Anticommuting sets for the cluster model in a field on a graph of six sites and nine bonds

Each site has a spin ½ with Pauli matrices X, Y, Z, and a string is a product of these. Enclose the lowest eigenvalue E₀ of
  (a) H = −3X₁Z₂Z₃ − 2Z₁X₂Z₃Z₄ − 2Z₁Z₂X₃Z₄Z₅Z₆ − 2Z₂Z₃X₄Z₆ − 3Z₃X₅Z₆ − 2Z₃Z₄Z₅X₆ − 3Y₁ − 3Y₂ − 3Y₃ − 3Y₄ − 3Y₅ − 3Y₆
  (b) H = −3X₁Z₂Z₃ − 4Z₁X₂Z₃Z₄ − 2Z₁Z₂X₃Z₄Z₅Z₆ − 4Z₂Z₃X₄Z₆ − 3Z₃X₅Z₆ − 4Z₃Z₄Z₅X₆ − 2X₁ − X₂ − 2X₃ − 2X₄ − 2X₅ − X₆

Bounds are rounded outwards (lower ones down, upper ones up). Percentages come from the rounded numbers as printed.

(a) Giving each term its own lowest eigenvalue, E₀ ≥ −32. These terms anticommute:
  X₁Z₂Z₃ with Y₁, Y₂, Y₃
  Z₁X₂Z₃Z₄ with Y₁, Y₂, Y₃, Y₄
  Z₁Z₂X₃Z₄Z₅Z₆ with Y₁, Y₂, Y₃, Y₄, Y₅, Y₆
  Z₂Z₃X₄Z₆ with Y₂, Y₃, Y₄, Y₆
  Z₃X₅Z₆ with Y₃, Y₅, Y₆
  Z₃Z₄Z₅X₆ with Y₃, Y₄, Y₅, Y₆
A sum Σ aP of mutually anticommuting strings squares to Σ a², so it is at least −√(Σ a²). Splitting the terms into such groups,
  −3Y₁ − 3X₁Z₂Z₃ ≥ −√(9 + 9) = −3√2
  −3Y₂ − 2Z₁X₂Z₃Z₄ ≥ −√(9 + 4) = −√13
  −3Y₃ − 3Z₃X₅Z₆ ≥ −√(9 + 9) = −3√2
  −3Y₄ − 2Z₃Z₄Z₅X₆ ≥ −√(9 + 4) = −√13
  −3Y₅ − 2Z₁Z₂X₃Z₄Z₅Z₆ ≥ −√(9 + 4) = −√13
  −2Z₂Z₃X₄Z₆ − 3Y₆ ≥ −√(4 + 9) = −√13
and E₀ ≥ −6√2 − 4√13 ≥ −22.9075.

Putting a = ⟨P⟩ gives Σ⟨P⟩² ≤ 1 on any such set. These inequalities can be added with weights, even where the sets overlap. The weighted sets
  1 × {X₁Z₂Z₃, Y₁}
  6 × {X₁Z₂Z₃, Y₂}
  1 × {X₁Z₂Z₃, Y₃}
  5 × {Z₁X₂Z₃Z₄, Y₁}
  4 × {Z₃Z₄Z₅X₆, Y₃}
  1 × {Z₃Z₄Z₅X₆, Y₄}
  5 × {Z₂Z₃X₄Z₆, Y₄}
  1 × {Z₃X₅Z₆, Y₃}
  6 × {Z₃X₅Z₆, Y₅}
  1 × {Z₃X₅Z₆, Y₆}
  5 × {Z₁Z₂X₃Z₄Z₅Z₆, Y₆}
add up to 8⟨X₁Z₂Z₃⟩² + 5⟨Z₁X₂Z₃Z₄⟩² + 5⟨Z₁Z₂X₃Z₄Z₅Z₆⟩² + 5⟨Z₂Z₃X₄Z₆⟩² + 8⟨Z₃X₅Z₆⟩² + 5⟨Z₃Z₄Z₅X₆⟩² + 6⟨Y₁⟩² + 6⟨Y₂⟩² + 6⟨Y₃⟩² + 6⟨Y₄⟩² + 6⟨Y₅⟩² + 6⟨Y₆⟩² ≤ 36. By Cauchy–Schwarz, with each squared coupling divided by its coefficient in that sum,
  ⟨H⟩² ≤ 36·(9/8 + 4/5 + 4/5 + 4/5 + 9/8 + 4/5 + 9/6 + 9/6 + 9/6 + 9/6 + 9/6 + 9/6) = 2601/5,
so E₀ ≥ −51√5/5 ≥ −22.8079.

For an upper bound, start from the state with Y₁ = Y₂ = Y₃ = Y₄ = Y₅ = Y₆ = 1. With c = cos θ and s = sin θ, U = exp(iθG/2) has U†PU = cP + i·sPG if P anticommutes with G. Apply U in turn for
  G = Z₃X₅X₆, c₁ = 24/25, s₁ = −7/25
  G = X₁X₂Z₃, c₂ = 24/25, s₂ = −7/25
  G = Z₁X₂Z₃X₄, c₃ = 40/41, s₃ = −9/41
Only products of the fixed strings have nonzero means in the starting state, so ⟨X₁Z₂Z₃⟩ = −s₂ = 7/25, ⟨Z₁X₂Z₃Z₄⟩ = −s₃ = 9/41, ⟨Z₁Z₂X₃Z₄Z₅Z₆⟩ = ⟨Z₂Z₃X₄Z₆⟩ = 0, ⟨Z₃X₅Z₆⟩ = −s₁ = 7/25, ⟨Z₃Z₄Z₅X₆⟩ = −s₁s₂s₃ = 441/25625, ⟨Y₁⟩ = ⟨Y₂⟩ = c₂c₃ = 192/205, ⟨Y₃⟩ = c₁c₂c₃ = 4608/5125, ⟨Y₄⟩ = c₃ = 40/41, ⟨Y₅⟩ = ⟨Y₆⟩ = c₁ = 24/25. This gives ⟨H⟩ = −3·(7/25) − 2·(9/41) − 3·(7/25) − 2·(441/25625) − 3·(192/205) − 3·(192/205) − 3·(4608/5125) − 3·(40/41) − 3·(24/25) − 3·(24/25) ≤ −19.1571.

Hence −22.8079 ≤ E₀ ≤ −19.1571, a gap of 19% of the trial energy's depth below the spectrum's mean (at 0). Numerically (uncertified) E₀ ≈ −20.0169, so the lower bound has 76% of the slack. In the numerical ground state the sets have Σ⟨P⟩² ≈ 0.94, 0.91, 0.79, 0.86, 0.71, 0.80, 0.74, 0.79, 0.94, 0.91, 0.76. Equality in the bound would need, among other things, ⟨Z₁Z₂X₃Z₄Z₅Z₆⟩ ≈ 0.63, ⟨Z₂Z₃X₄Z₆⟩ ≈ 0.63 and ⟨Z₁X₂Z₃Z₄⟩ ≈ 0.63, where that state has 0.22, 0.26 and 0.35.

(b) Term by term, E₀ ≥ −30. These terms anticommute:
  X₁Z₂Z₃ with X₂, X₃
  Z₁X₂Z₃Z₄ with X₁, X₃, X₄
  Z₁Z₂X₃Z₄Z₅Z₆ with X₁, X₂, X₄, X₅, X₆
  Z₂Z₃X₄Z₆ with X₂, X₃, X₆
  Z₃X₅Z₆ with X₃, X₆
  Z₃Z₄Z₅X₆ with X₃, X₄, X₅
Grouping the terms,
  −2X₁ − 4Z₁X₂Z₃Z₄ ≥ −√(4 + 16) = −2√5
  −X₂ − 3X₁Z₂Z₃ ≥ −√(1 + 9) = −√10
  −2X₃ − 4Z₂Z₃X₄Z₆ ≥ −√(4 + 16) = −2√5
  −2X₄ − 4Z₃Z₄Z₅X₆ ≥ −√(4 + 16) = −2√5
  −2X₅ − 2Z₁Z₂X₃Z₄Z₅Z₆ ≥ −√(4 + 4) = −2√2
  −X₆ − 3Z₃X₅Z₆ ≥ −√(1 + 9) = −√10
and E₀ ≥ −2√2 − 6√5 − 2√10 ≥ −22.5694.

The weighted sets
  1 × {X₁Z₂Z₃, X₂}
  3 × {X₁Z₂Z₃, X₃}
  2 × {Z₁X₂Z₃Z₄, X₁}
  4 × {Z₁X₂Z₃Z₄, X₄}
  1 × {Z₃Z₄Z₅X₆, X₄}
  5 × {Z₃Z₄Z₅X₆, X₅}
  2 × {Z₂Z₃X₄Z₆, X₂}
  3 × {Z₂Z₃X₄Z₆, X₆}
  4 × {Z₃X₅Z₆, X₃}
  3 × {Z₁Z₂X₃Z₄Z₅Z₆, X₁}
add up to 4⟨X₁Z₂Z₃⟩² + 6⟨Z₁X₂Z₃Z₄⟩² + 3⟨Z₁Z₂X₃Z₄Z₅Z₆⟩² + 5⟨Z₂Z₃X₄Z₆⟩² + 4⟨Z₃X₅Z₆⟩² + 6⟨Z₃Z₄Z₅X₆⟩² + 5⟨X₁⟩² + 3⟨X₂⟩² + 7⟨X₃⟩² + 5⟨X₄⟩² + 5⟨X₅⟩² + 3⟨X₆⟩² ≤ 28. By Cauchy–Schwarz,
  ⟨H⟩² ≤ 28·(9/4 + 16/6 + 4/3 + 16/5 + 9/4 + 16/6 + 4/5 + 1/3 + 4/7 + 4/5 + 4/5 + 1/3) = 7562/15,
so E₀ ≥ −22.4530.

For an upper bound, start from the state with X₁Z₂Z₃ = Z₁X₂Z₃Z₄ = Z₃Z₄Z₅X₆ = Z₂Z₃X₄Z₆ = Z₃X₅Z₆ = Z₁Z₂X₃Z₄Z₅Z₆ = 1. Apply U in turn for
  G = Z₃Z₄Y₅X₆, c₁ = 24/25, s₁ = −7/25
  G = Y₁X₂Z₃Z₄, c₂ = 24/25, s₂ = −7/25
Then ⟨X₁Z₂Z₃⟩ = ⟨Z₂Z₃X₄Z₆⟩ = ⟨Z₃X₅Z₆⟩ = 1, ⟨Z₁X₂Z₃Z₄⟩ = c₂ = 24/25, ⟨Z₁Z₂X₃Z₄Z₅Z₆⟩ = c₁c₂ = 576/625, ⟨Z₃Z₄Z₅X₆⟩ = c₁ = 24/25, ⟨X₁⟩ = −s₂ = 7/25, ⟨X₂⟩ = ⟨X₃⟩ = ⟨X₄⟩ = ⟨X₆⟩ = 0, ⟨X₅⟩ = −s₁ = 7/25. This gives ⟨H⟩ = −3 − 4·(24/25) − 2·(576/625) − 4 − 3 − 4·(24/25) − 2·(7/25) − 2·(7/25) = −20.6432.

Hence −22.4530 ≤ E₀ ≤ −20.6432, a gap of 8.8% of the trial energy's depth below the spectrum's mean (at 0). Numerically E₀ ≈ −21.1658, so the lower bound has 71% of the slack. In the ground state the sets have Σ⟨P⟩² ≈ 0.98, 0.98, 0.94, 0.87, 0.87, 0.94, 0.97, 0.97, 0.98, 0.84. Equality in the bound would need, among other things, ⟨X₃⟩ ≈ 0.36, ⟨X₄⟩ ≈ 0.50 and ⟨X₂⟩ ≈ 0.42, where that state has 0.12, 0.27 and 0.12.